Which occupied and virtual blocks of T1 and T2 matter: 10 electrons in 8 orbitals of the molecule C=NCOC

The molecule C₃H₇NO (SMILES C=NCOC, with its heavy atoms numbered from the left). Bond lengths in Å: C1–N 1.25; C1–H6 1.08; C1–H7 1.10. We keep 10 electrons in 8 localized RHF/6-31G* orbitals, and freeze the other 30. Filled in the mean field: 1 = σ(C1–H7), 2 = σ(C1–H6), 3 = sp(N), 4 = p(O), 5 = π(C1–N). Empty: 6 = π*(C1–N), 7 = σ*(C1–H7), 8 = σ*(C1–H6).

H = Σ h_pq E_pq + ½ Σ (pq|rs)(E_pq E_rs − δ_qr E_ps), where E_pq = a_p†a_q + b_p†b_q, and a and b annihilate up and down electrons. Our bounds are for this finite model, defined by these rounded integrals, with h_pq = h_qp, (pq|rs) = (qp|rs) = (rs|pq) and all others zero. Repulsion integrals under 12 were replaced by their mean field. All energies are in millihartree.
h11 = −3729, h22 = −3765, h33 = −3711, h44 = −2657, h55 = −3711, h66 = −3513, h77 = −2873, h88 = −2869, h12 = −142, h13 = 94, h14 = −2, h15 = −1, h17 = −417, h18 = −30, h23 = −25, h24 = 6, h27 = −18, h28 = −426, h34 = 7, h35 = 3, h37 = −42, h38 = −31, h45 = −14, h46 = −15, h56 = 29, h67 = 1, h78 = 45
(11|11) = 702, (11|22) = 402, (11|33) = 258, (11|44) = 147, (11|55) = 365, (11|66) = 412, (11|77) = 641, (11|88) = 408, (22|22) = 709, (22|33) = 280, (22|44) = 135, (22|55) = 369, (22|66) = 416, (22|77) = 412, (22|88) = 648, (33|33) = 736, (33|44) = 223, (33|55) = 475, (33|66) = 479, (33|77) = 279, (33|88) = 285, (44|44) = 753, (44|55) = 195, (44|66) = 190, (44|77) = 148, (44|88) = 137, (55|55) = 505, (55|66) = 506, (55|77) = 371, (55|88) = 370, (66|66) = 540, (66|77) = 416, (66|88) = 414, (77|77) = 637, (77|88) = 418, (88|88) = 644
(12|12) = 14, (15|15) = 15, (16|16) = 27, (17|17) = 156, (18|18) = 21, (25|25) = 15, (26|26) = 27, (27|27) = 20, (28|28) = 156, (35|35) = 32, (36|36) = 38, (37|37) = 15, (56|56) = 151, (67|67) = 20, (68|68) = 19, (78|78) = 22
(11|12) = 17, (11|27) = 32, (11|28) = 97, (11|37) = −37, (11|38) = 16, (11|56) = 101, (22|12) = 15, (22|17) = 97, (22|18) = 34, (22|23) = −15, (22|38) = 20, (22|56) = 100, (33|17) = 44, (33|18) = −12, (33|27) = −17, (33|28) = 37, (33|37) = 68, (33|38) = −42, (33|56) = −155, (33|78) = −31, (44|28) = 13, (44|46) = 15, (44|56) = −34, (55|13) = −15, (55|17) = 75, (55|28) = 74, (55|37) = 16, (55|56) = −45, (55|78) = −27, (66|13) = −13, (66|17) = 93, (66|28) = 92, (66|37) = 16, (66|56) = −20, (66|78) = −21, (77|27) = 24, (77|28) = 102, (77|37) = −34, (77|38) = 13, (77|56) = 91, (88|17) = 101, (88|18) = 25, (88|23) = −12, (88|38) = 22, (88|56) = 93
(12|17) = 12, (12|18) = 13, (12|27) = 13, (12|28) = 14, (12|78) = 12, (13|17) = −16, (15|16) = 20, (15|67) = 15, (16|26) = 15, (16|57) = 14, (16|67) = 20, (17|28) = 40, (17|56) = 33, (17|78) = −12, (18|78) = 17, (25|26) = 20, (25|68) = 15, (26|58) = 14, (26|68) = 20, (27|78) = 17, (28|56) = 34, (28|78) = −12, (35|36) = −33, (37|56) = −32, (38|56) = 19, (57|67) = 13, (58|68) = 13

We want the energy E of the lowest singlet to within 1, using only some blocks of the three-index conditions. A block takes each factor from one class of the mean field's orbitals: occupied (o), {1,2,3,4,5}; virtual (v), {6,7,8}. The variational 2-RDM (two-electron reduced density matrix) lower bound, or bootstrap, is a semidefinite program. Its unknowns are the one- and two-body moments (expectation values), and it minimizes ⟨H⟩ under conditions that the true state meets. The moments that it finds, the minimizer, need not be those of any state. They can be taken real, and averaged over spin rotations. We start with the sum rules ⟨N⟩ = 10, ⟨E_pq N⟩ = 10⟨E_pq⟩ and ⟨S²⟩ = 0, and with ⟨O†O⟩ ≥ 0 for every O that removes two electrons (the P condition), adds two (Q) or moves one (G). At each step we try further conditions, shortlist them, and from that list keep the cheapest that meets the target, or else the cheapest that gains at least two thirds as much as the best. A new block can be a matrix of its own, or share one with other blocks, which adds the entries between them. If it joins the last matrix that we kept, we count only the rise in cost.

For orbital 1, say, α1 = a1†a1, β1 = b1†b1, α1′ = 1 − α1, n1 = E11, m1 = 2 − n1, and z1 projects on zero occupation. A configuration lists the number of electrons in each orbital. The upper bound comes from a truncated configuration-interaction (CI) trial state, here multireference CISD (up to two electrons moved from 22222000 or 22220200), at −20563.90. Its main configurations, with their weights rounded down, are 22222000 94.4%, 22220200 3.3%, 02222020 0.68%, 20222002 0.67%, 21221101 0.14%, 12221110 0.13%. We build several such states with the help of full CI, which is affordable here, and pick one with a small error. Full CI also guides the search, by showing how much is left to gain. Numbers are computed in floating point unless they are called proved. Proved bounds are rounded outwards. Unproved energies and gains can be off by 1 in their last digit, as we round them so that they add up. Working uses the printed numbers, an expectation value given without working uses the unrounded moments, and a 0 may be a small number rounded.

Step 1. P, Q and G give −20572.43, which leaves a gap of 8.53. We show a few of the moments, rounded, in units of 10⁻⁴. We mostly pick ones that differ a lot from the trial state's, or that a test below depends on.
moment | meaning | trial state | minimizer
z2 | σ(C1–H6) empty | 72 | 100
m2n8 | holes in σ(C1–H6) times electrons in σ*(C1–H6) | 307 | 412
n6n7 | electrons in π*(C1–N) times electrons in σ*(C1–H7) | 39 | 173
n6n8 | electrons in π*(C1–N) times electrons in σ*(C1–H6) | 31 | 168
E82² | a pair from σ(C1–H6) to σ*(C1–H6) | −1657 | −1872
E87² | a pair from σ*(C1–H7) to σ*(C1–H6) | 27 | 87
E52E86 | electrons from σ(C1–H6) to π(C1–N) and from π*(C1–N) to σ*(C1–H6) | −206 | −335
Against the trial state, the minimizer changes the terms of H that move no electrons by +10.6. Among the others, it saves most on moving a pair from σ(C1–H6) to σ*(C1–H6) (−3.4), then a pair from σ(C1–H7) to σ*(C1–H7) (−3.3), then two electrons from sp(N) and π(C1–N) to π*(C1–N) and σ*(C1–H7) (−1.8).
With K = n6 + n7 + n8 electrons excited, ⟨K(K − 1)⟩/⟨K⟩ would be 1 for double excitations alone. It is 1.04 in the trial state and 1.65 in the minimizer, whose excitations come in larger bunches.

To find the numbered tests, we scan thousands of simple three-index inequalities at the minimizer, and pick a few that it breaks, favouring short ones with a large estimated gain.

Erdahl's T1 condition is ⟨O†O + OO†⟩ ≥ 0 for any sum O of products of three annihilators. The three-body terms cancel.
(1) This tests the amplitude for moving a pair from σ*(C1–H7) to σ*(C1–H6) with the T1 operators u = a2a8b8 and v = a2a7b7, writing (u,v) for ⟨u†v + vu†⟩.
(u,u) = ⟨α2α8β8 + α2′α8′β8′⟩ = ⟨α2′ − α2′α8 − α2′β8 + α8β8⟩ = 105 − 104 − 102 + 102 = 1
(v,v) = ⟨α2α7β7 + α2′α7′β7′⟩ = ⟨α2′ − α2′α7 − α2′β7 + α7β7⟩ = 105 − 24 − 26 + 102 = 157
(u,v) = ⟨a8†b8†b7a7⟩ = 43
For O = 4u − v, (O,O) = 16(1) + 157 − 8(43) = −171, which is impossible. The trial state gives 109.

T2 is like T1, but for products of a creator followed by two annihilators.
(2) This tests the amplitude for moving two electrons from σ(C1–H6) and π*(C1–N) to π(C1–N) and σ*(C1–H6) with the T2 operators u = b2†a2a8, v = b2†a5a6 and w = b5†a2a6.
(u,u) = ⟨α2β2′α8 + α2′β2α8′⟩ = ⟨α2′ − α2′β2′ − α2′α8 + β2′α8⟩ = 105 − 100 − 104 + 102 = 3
(v,v) = ⟨β2′α5α6 + β2α5′α6′⟩ = ⟨α5′ − β2′α5′ + β2′α6 − α5′α6⟩ = 392 − 34 + 41 − 391 = 8
(w,w) = ⟨α2β5′α6 + α2′β5α6′⟩ = ⟨α2′ − α2′β5′ − α2′α6 + β5′α6⟩ = 105 − 34 − 38 + 379 = 412
(u,v) = ⟨a2†a8†a6a5⟩ = 0
(u,w) = ⟨−a8†b5†b2a6⟩ = 91
(v,w) = ⟨−a5†b5†b2a2⟩ = −24
For O = 6u − v − w, (O,O) = 36(3) + 8 + 412 − 12(0) − 12(91) + 2(−24) = −612, which is impossible. The trial state gives 115.

A condition's cost is its number of Lagrange multipliers: one for an equation or inequality, and r(r + 1)/2 for each spin block with r rows, which makes 6304 for P, Q and G. Its least eigenvalue is that of its matrix at the current minimizer, in the moments' units, with a row for each distinct product of operators. Its gain is the rise in the bound when we add it and solve again.
condition | cost | least eigenvalue | gain
T1 on ooo | 875 | 9474 | 0.00
T1 on oov | 3315 | −32 | 3.23
T1 on ovv | 1155 | −30 | 1.55
T1 on vvv | 37 | 9468 | 0.00
T2 on o†oo | 9150 | −20 | 0.32
T2 on o†ov | 14175 | −38 | 3.78
T2 on o†vv | 1155 | 9454 | 0.00
T2 on v†oo | 3315 | 9452 | 0.00
T2 on v†ov | 5130 | −36 | 2.09
T2 on v†vv | 423 | −9.1 | 0.02
We keep T1 on oov, and the gap falls to 5.30.

Step 2.
moment | meaning | trial state | minimizer
m1m2 | holes in σ(C1–H7) times holes in σ(C1–H6) | 12 | 114
m1n6 | holes in σ(C1–H7) times electrons in π*(C1–N) | 35 | 186
m1n8 | holes in σ(C1–H7) times electrons in σ*(C1–H6) | 14 | 94
n6n8 | electrons in π*(C1–N) times electrons in σ*(C1–H6) | 31 | 179
E73E65 | electrons from sp(N) to σ*(C1–H7) and from π(C1–N) to π*(C1–N) | 674 | 964
⟨K(K − 1)⟩/⟨K⟩ is 1.60, against 1.04 in the trial state.

T2′ extends T2 by letting each of its two squares add its own single annihilators, on any of the same orbitals, to O.
(3) This tests the amplitude for moving a pair from σ(C1–H7) to σ(C1–H6) with the T2′ operators u = a2†a1a7, v = b1†b2a7 and w = β3′a1.
(u,u) = ⟨α1α2′α7 + α1′α2α7′⟩ = ⟨α1′ − α1′α2′ − α1′α7 + α2′α7⟩ = 99 − 29 − 95 + 21 = −4, which is already impossible
(v,v) = ⟨β1′β2α7 + β1β2′α7′⟩ = ⟨β2′ − β1′β2′ + β1′α7 − β2′α7⟩ = 99 − 29 + 90 − 24 = 136
(w,w) = ⟨α1β3′ + α1′β3′⟩ = ⟨β3′⟩ = 50
(u,v) = ⟨a2†b2†b1a1⟩ = 31
(u,w) = ⟨−a7†a2β3′⟩ = 11
(v,w) = 0
For O = 5u − v − w, (O,O) = 25(−4) + 136 + 50 − 10(31) − 10(11) + 2(0) = −334, which is impossible. The trial state gives 210.

(4) This tests the amplitude for moving two electrons from σ(C1–H6) and σ*(C1–H7) to σ(C1–H7) and σ*(C1–H6) with the T1 operators u = a1b7a8, v = b1a7a8 and w = a2a7b7.
(u,u) = ⟨α1β7α8 + α1′β7′α8′⟩ = ⟨α1′ − α1′β7 − α1′α8 + β7α8⟩ = 99 − 90 − 22 + 15 = 2
(v,v) = ⟨β1α7α8 + β1′α7′α8′⟩ = ⟨β1′ − β1′α7 − β1′α8 + α7α8⟩ = 99 − 90 − 25 + 18 = 2
(w,w) = ⟨α2α7β7 + α2′α7′β7′⟩ = ⟨α2′ − α2′α7 − α2′β7 + α7β7⟩ = 99 − 21 − 24 + 89 = 143
(u,v) = ⟨−a1†b7†b1a7⟩ = −5
(u,w) = ⟨−a1†a8†a7a2⟩ = 35
(v,w) = ⟨−a8†b1†b7a2⟩ = −34
For O = 2u − 2v − w, (O,O) = 4(2) + 4(2) + 143 − 8(−5) − 4(35) + 4(−34) = −77, which is impossible. The trial state gives 55.

From here on we list a block on its own only if its least eigenvalue is negative, and among the six lowest for single blocks. We try only a few shared matrices: up to five that add a block to the last matrix that we kept and, from step 3, up to two that pair new blocks of the other type, T1 or T2. Where there are more to choose from, we compare their least eigenvalues, and favour low ones. We solve with 12 conditions, and list 7.
condition | cost | least eigenvalue | gain
T1 on ovv | 1155 | −16 | 0.48
T2 on o†oo | 9150 | −9.9 | 0.11
T2 on o†ov | 14175 | −22 | 1.18
T2 on v†ov | 5130 | −23 | 0.28
T1 on oov and ooo in one matrix | 4175 | −2.4 | 0.18
T1 on oov and ovv in one matrix | 4980 | −21 | 1.49
T1 on oov and vvv in one matrix | 667 | −19 | 0.70
The last addition has cut the gain of T2 on v†ov from 2.09 to 0.28. We keep T1 on oov and ovv in one matrix, and the gap falls to 3.81.

Step 3. The unit is now 10⁻⁵.
moment | meaning | trial state | minimizer
z2 | σ(C1–H6) empty | 722 | 832
m1n6 | holes in σ(C1–H7) times electrons in π*(C1–N) | 346 | 1659
n6n8 | electrons in π*(C1–N) times electrons in σ*(C1–H6) | 312 | 1669
E75² | a pair from π(C1–N) to σ*(C1–H7) | 339 | 2941
E73E65 | electrons from sp(N) to σ*(C1–H7) and from π(C1–N) to π*(C1–N) | 6742 | 8903
⟨K(K − 1)⟩/⟨K⟩ is 1.55, against 1.04 in the trial state.

(5) This tests the amplitude for moving two electrons from σ(C1–H6) and π*(C1–N) to π(C1–N) and σ*(C1–H6) with the T2 operators u = b2†a2a8, v = b1†a5a6 and w = b5†a2a6.
(u,u) = ⟨α2β2′α8 + α2′β2α8′⟩ = ⟨α2′ − α2′β2′ − α2′α8 + β2′α8⟩ = 993 − 832 − 907 + 842 = 96
(v,v) = ⟨β1′α5α6 + β1α5′α6′⟩ = ⟨α5′ − β1′α5′ + β1′α6 − α5′α6⟩ = 3648 − 294 + 415 − 3618 = 151
(w,w) = ⟨α2β5′α6 + α2′β5α6′⟩ = ⟨α2′ − α2′β5′ − α2′α6 + β5′α6⟩ = 993 − 309 − 409 + 3528 = 3803
(u,v) = 0
(u,w) = ⟨−a8†b5†b2a6⟩ = 614
(v,w) = ⟨−a5†b5†b1a2⟩ = −265
For O = 11u − 3v − 2w, (O,O) = 121(96) + 9(151) + 4(3803) − 66(0) − 44(614) + 12(−265) = −2009, which is impossible. The trial state gives 3888.

(6) This tests the amplitude for moving a pair from π(C1–N) to π*(C1–N) with the T1 operators u = a1a7b7, v = a1a6b6 and w = a1a5b5.
(u,u) = ⟨α1α7β7 + α1′α7′β7′⟩ = ⟨α1′ − α1′α7 − α1′β7 + α7β7⟩ = 65
(v,v) = ⟨α1α6β6 + α1′α6′β6′⟩ = ⟨α1′ − α1′α6 − α1′β6 + α6β6⟩ = 3860
(w,w) = ⟨α1α5β5 + α1′α5′β5′⟩ = ⟨1 − α1′ − α5′ − β5′ + α1′α5′ + α1′β5′ + α5′β5′⟩ = 95598
(u,v) = ⟨a7†b7†b6a6⟩ = −38
(u,w) = ⟨a7†b7†b5a5⟩ = 1470
(v,w) = ⟨a6†b6†b5a5⟩ = −17793
For O = 11u − 4v − w, (O,O) = 121(65) + 16(3860) + 95598 − 88(−38) − 22(1470) + 8(−17793) = −6117, which is impossible. The trial state gives 13439.

We solve with 12 conditions, and list 6.
condition | cost | least eigenvalue | gain
T2 on o†ov | 14175 | −99 | 0.70
T2 on v†ov | 5130 | −38 | 0.03
T1 on oov, ovv and ooo in one matrix | 6125 | −211 | 1.20
T1 on oov, ovv and vvv in one matrix | 1042 | −101 | 0.49
T2 on o†ov and v†oo in one matrix | 30990 | −292 | 1.55
T2 on o†vv and v†ov in one matrix | 11010 | −181 | 0.38
We keep T1 on oov, ovv and ooo in one matrix, and the gap falls to 2.61.

Step 4. The unit is now 10⁻⁴.
moment | meaning | trial state | minimizer
m3 | holes in sp(N) | 37 | 71
m1n6 | holes in σ(C1–H7) times electrons in π*(C1–N) | 35 | 116
n6n7 | electrons in π*(C1–N) times electrons in σ*(C1–H7) | 39 | 114
E71² | a pair from σ(C1–H7) to σ*(C1–H7) | −1670 | −1738
E82² | a pair from σ(C1–H6) to σ*(C1–H6) | −1657 | −1719
Against the trial state, the minimizer changes the terms of H that move no electrons by +4.93. Among the others, it saves most on moving a pair from σ(C1–H7) to σ*(C1–H7) (−1.05), then a pair from σ(C1–H6) to σ*(C1–H6) (−0.98), then two electrons from sp(N) and π(C1–N) to π*(C1–N) and σ*(C1–H7) (−0.94).
⟨K(K − 1)⟩/⟨K⟩ is 1.32, against 1.04 in the trial state.

We solve with 10 conditions, and list 5.
condition | cost | least eigenvalue | gain
T2 on o†ov | 14175 | −6.6 | 0.38
T2 on v†ov | 5130 | −1.2 | 0.01
T1 on oov, ovv, ooo and vvv in one matrix | 1372 | −3.0 | 0.15
T2 on o†ov and v†vv in one matrix | 19323 | −11 | 0.72
T2 on o†ov and v†oo in one matrix | 30990 | −11 | 0.68
We keep T2 on o†ov and v†vv in one matrix, and the gap falls to 1.89.

Step 5.
moment | meaning | trial state | minimizer
m3 | holes in sp(N) | 37 | 61
m2n6 | holes in σ(C1–H6) times electrons in π*(C1–N) | 35 | 84
n6n8 | electrons in π*(C1–N) times electrons in σ*(C1–H6) | 31 | 78
E71² | a pair from σ(C1–H7) to σ*(C1–H7) | −1670 | −1728
E82² | a pair from σ(C1–H6) to σ*(C1–H6) | −1657 | −1713
⟨K(K − 1)⟩/⟨K⟩ is 1.21, against 1.04 in the trial state.

We solve with 9 conditions, and list 4.
condition | cost | least eigenvalue | gain
T2 on o†ov, v†vv and o†oo in one matrix | 35475 | −1.7 | 0.15
T2 on o†ov, v†vv and o†vv in one matrix | 10380 | −0.30 | 0.03
T2 on o†ov, v†vv and v†oo in one matrix | 19110 | −5.9 | 0.40
T2 on o†ov, v†vv and v†ov in one matrix | 24840 | −2.4 | 0.12
We keep T2 on o†ov, v†vv and v†oo in one matrix, and the gap falls to 1.49.

Step 6.
moment | meaning | trial state | minimizer
m3 | holes in sp(N) | 37 | 54
n7 | electrons in σ*(C1–H7) | 183 | 199
m3n6 | holes in sp(N) times electrons in π*(C1–N) | 52 | 78
E71² | a pair from σ(C1–H7) to σ*(C1–H7) | −1670 | −1720
E82² | a pair from σ(C1–H6) to σ*(C1–H6) | −1657 | −1707

We solve with 7 conditions, and list 3.
condition | cost | least eigenvalue | gain
T2 on o†ov, v†vv, v†oo and o†oo in one matrix | 46350 | −3.0 | 0.38
T2 on o†ov, v†vv, v†oo and o†vv in one matrix | 14205 | −1.8 | 0.08
T2 on o†ov, v†vv, v†oo and v†ov in one matrix | 32940 | −6.3 | 0.32
We keep T2 on o†ov, v†vv, v†oo and v†ov in one matrix, and the gap falls to 1.17.

Step 7.
moment | meaning | trial state | minimizer
m3 | holes in sp(N) | 37 | 49
n7 | electrons in σ*(C1–H7) | 183 | 196
m3n6 | holes in sp(N) times electrons in π*(C1–N) | 52 | 71
E71² | a pair from σ(C1–H7) to σ*(C1–H7) | −1670 | −1714
E82² | a pair from σ(C1–H6) to σ*(C1–H6) | −1657 | −1702
Against the trial state, the minimizer changes the terms of H that move no electrons by +2.91. Among the others, it saves most on moving a pair from σ(C1–H6) to σ*(C1–H6) (−0.71), then a pair from σ(C1–H7) to σ*(C1–H7) (−0.69), then two electrons from sp(N) and π(C1–N) to π*(C1–N) and σ*(C1–H7) (−0.42).

We solve with 5 conditions, and list 2.
condition | cost | least eigenvalue | gain
T2 on o†ov, v†vv, v†oo, v†ov and o†oo in one matrix | 59850 | −2.3 | 0.38
T2 on o†ov, v†vv, v†oo, v†ov and o†vv in one matrix | 18930 | −1.7 | 0.08
We keep T2 on o†ov, v†vv, v†oo, v†ov and o†oo in one matrix, and the gap falls to 0.79.

These seven additions cost 145643, and meet the target. Leaving out each matrix in turn would lose 0.00 and 1.82. So T1 on oov, ovv and ooo in one matrix, the costliest that the target can spare, could now be dropped, which would save 14420 and leave a gap of 0.79. For comparison, P, Q and G would leave 2.46 with all of T1 at a cost of 15792, or 0.64 with all of T2′ at a cost of 164856.

For the conditions that we kept, the Lagrange multipliers write H as a constant plus terms with nonnegative expectation values (a sum-of-squares certificate, too long to print). Rounding them and the trial state, checking in exact arithmetic and rounding the result outwards proves −20564.69 ≤ E ≤ −20563.90.
Evaluating the certificate in the trial state shows where the remaining gap is, rounded so as to add up: 0.11 in Q, 0.11 in G, 0.01 in T1 on oov, ovv and ooo in one matrix and 0.56 in T2 on o†ov, v†vv, v†oo, v†ov and o†oo in one matrix. The other condition has under 0.01. Full CI gives −20564.43, so 0.53 of the gap is the trial state's own error.